The order of the levels of a one-electron model of Te

In the continuum in three dimensions, H = −½∇² + V(r) in atomic units, with V(r) = −(1 + 51/(1 + 3.6(e^(1.4r) − 1)))/r. The parameters are round model values. A level's label starts with its number of radial nodes plus ℓ + 1. In what order do the bound levels come, as 52 spin-½ particles fill them, and how short a proof does each step have?

Bounds are rounded outwards (lower ones down, upper ones up), and each staircase's heights away from the curve that it bounds, sometimes with an extra margin. Gaps between levels come from the printed numbers.

At a fixed energy ε, w = √r times the radial function obeys w″ = Qw in the variable ln r, with Q = (ℓ + ½)² + 2r²(V − ε). By Sturm's theorem its zeros count the sector's levels below ε, and raising Q can only remove zeros. So a staircase above Q can prove that one level is below ε, and a staircase below Q that the next is above. The table lists consecutive levels from a validated integration, leaving out the deepest, with the running number of states. It then gives the gap to the next level, between the middles of their intervals and relative to the lower one's binding energy, a separating ε, and the fewest steps found for the two staircases, with at most 60 each and round radii.

level | E between | states | gap | ε | steps
3p | −27.11 and −27.10 | 18 | 30% | −23 | 33 + 11
3d | −18.86 and −18.85 | 28 | 75% | −12 | 9 + 11
4s | −4.738 and −4.737 | 30 | 30% | – | none found
4p | −3.330 and −3.329 | 36 | 71% | −1.7 | 18 + 18
4d | −0.9637 and −0.9636 | 46 | 59% | −0.7 | 46 + 36
5s | −0.3953 and −0.3952 | 48 | 54% | – | none found
5p | −0.1816 and −0.1815 | 54 | 47% | −0.12 | 24 + 40
6s | −0.09625 and −0.09624 | 56 | 32% | – | none found
6p | −0.06522 and −0.06521 | 62 | 13% | – | none found
5d | −0.05663 and −0.05662 | 72 | – | – | –
In this model the 52 particles leave two places free in 5p.

Two of these pairs of staircases are written out below. On a step of height ±k², let a be k times its length in ln r. Then y = w′/w becomes k(y + k tanh a)/(k + y tanh a) for +k², and k(y − k tan a)/(k + y tan a) for −k². A finite first step starts w at y = k, and the last step adds a zero if it's entered with y < −k. A wall is an infinitely high step, which starts w at zero or ends the count. Each row gives the radius where a step ends, its height (proved in interval arithmetic), a, the new y and the zeros so far. The proof itself uses unrounded a and y.

For 3d < −12, Q = 6.25 − 2r + 24r² − 510r/(18e^(1.4r) − 13), and a staircase above Q must give at least one zero:
r | height | a | y | zeros
0.064 | 6.26 | – | 2.502 | 0
0.105 | 1.34 | 0.5731 | 1.464 | 0
0.145 | −0.51 | 0.2305 | 0.8751 | 0
0.19 | −1.7 | 0.3524 | 0.3173 | 0
0.34 | −2.5 | 0.9201 | −1.393 | 0
0.43 | −1.21 | 0.2583 | −2.529 | 0
0.56 | 1.85 | 0.3593 | −5.735 | 0
0.96 | 17.71 | 2.268 | 4.839 | 1
∞ | wall | – | – | 1

For 4s > −12, Q = 0.25 − 2r + 24r² − 510r/(18e^(1.4r) − 13), and a staircase below Q must give at most three zeros:
r | height | a | y | zeros
0.00145 | 0.1 | – | 0.3162 | 0
0.0039 | −0.15 | 0.3832 | 0.1205 | 0
0.007 | −0.46 | 0.3967 | −0.1523 | 0
0.0115 | −0.88 | 0.4657 | −0.6792 | 0
0.0195 | −1.59 | 0.6659 | −2.895 | 0
0.057 | −4.27 | 2.216 | −0.05317 | 1
0.084 | −5.67 | 0.9233 | −3.299 | 1
0.48 | −8.93 | 5.209 | 0.7307 | 3
0.63 | −6.19 | 0.6766 | −1.025 | 3
0.84 | −2.03 | 0.4099 | −2.392 | 3
∞ | 6.05 | – | k ≈ 2.460 | 3

For 4p < −1.7, Q = 2.25 − 2r + 3.4r² − 510r/(18e^(1.4r) − 13), and a staircase above Q must give at least three zeros:
r | height | a | y | zeros
0.015 | 2.26 | – | 1.503 | 0
0.026 | 0.8 | 0.4920 | 1.082 | 0
0.036 | −0.13 | 0.1173 | 0.7679 | 0
0.046 | −0.91 | 0.2338 | 0.4537 | 0
0.056 | −1.62 | 0.2504 | 0.1175 | 0
0.068 | −2.26 | 0.2919 | −0.3265 | 0
0.085 | −2.97 | 0.3846 | −1.109 | 0
0.175 | −3.85 | 1.417 | 5.204 | 1
0.235 | −6.92 | 0.7755 | 0.8929 | 1
0.66 | −7.99 | 2.919 | 1.651 | 2
0.79 | −6.93 | 0.4733 | 0.2291 | 2
0.91 | −5.79 | 0.3403 | −0.6025 | 2
1.05 | −4.3 | 0.2967 | −1.357 | 2
1.2 | −2.57 | 0.2141 | −2.090 | 2
1.4 | −0.1 | 0.04875 | −3.108 | 2
1.75 | 4.6 | 0.4786 | −6.065 | 2
2.9 | 23.61 | 2.454 | 5.555 | 3
∞ | wall | – | – | 3

For 4d > −1.7, Q = 6.25 − 2r + 3.4r² − 510r/(18e^(1.4r) − 13), and a staircase below Q must give at most one zero:
r | height | a | y | zeros
0.053 | 1.92 | – | 1.386 | 0
0.074 | 0.7 | 0.2793 | 1.112 | 0
0.092 | −0.19 | 0.09490 | 0.8614 | 0
0.11 | −0.95 | 0.1742 | 0.5970 | 0
0.125 | −1.5 | 0.1566 | 0.3749 | 0
0.145 | −2.14 | 0.2171 | 0.04937 | 0
0.17 | −2.81 | 0.2666 | −0.4052 | 0
0.2 | −3.45 | 0.3019 | −1.055 | 0
0.24 | −4.08 | 0.3683 | −2.298 | 0
0.59 | −5.03 | 2.017 | 0.7599 | 1
0.7 | −4.45 | 0.3606 | −0.03137 | 1
0.8 | −3.7 | 0.2569 | −0.5389 | 1
0.89 | −2.85 | 0.1800 | −0.8982 | 1
1 | −2 | 0.1648 | −1.267 | 1
1.15 | −0.86 | 0.1296 | −1.689 | 1
1.35 | 0.83 | 0.1461 | −2.130 | 1
1.7 | 3.26 | 0.4162 | −2.649 | 1
∞ | 7.89 | – | k ≈ 2.809 | 1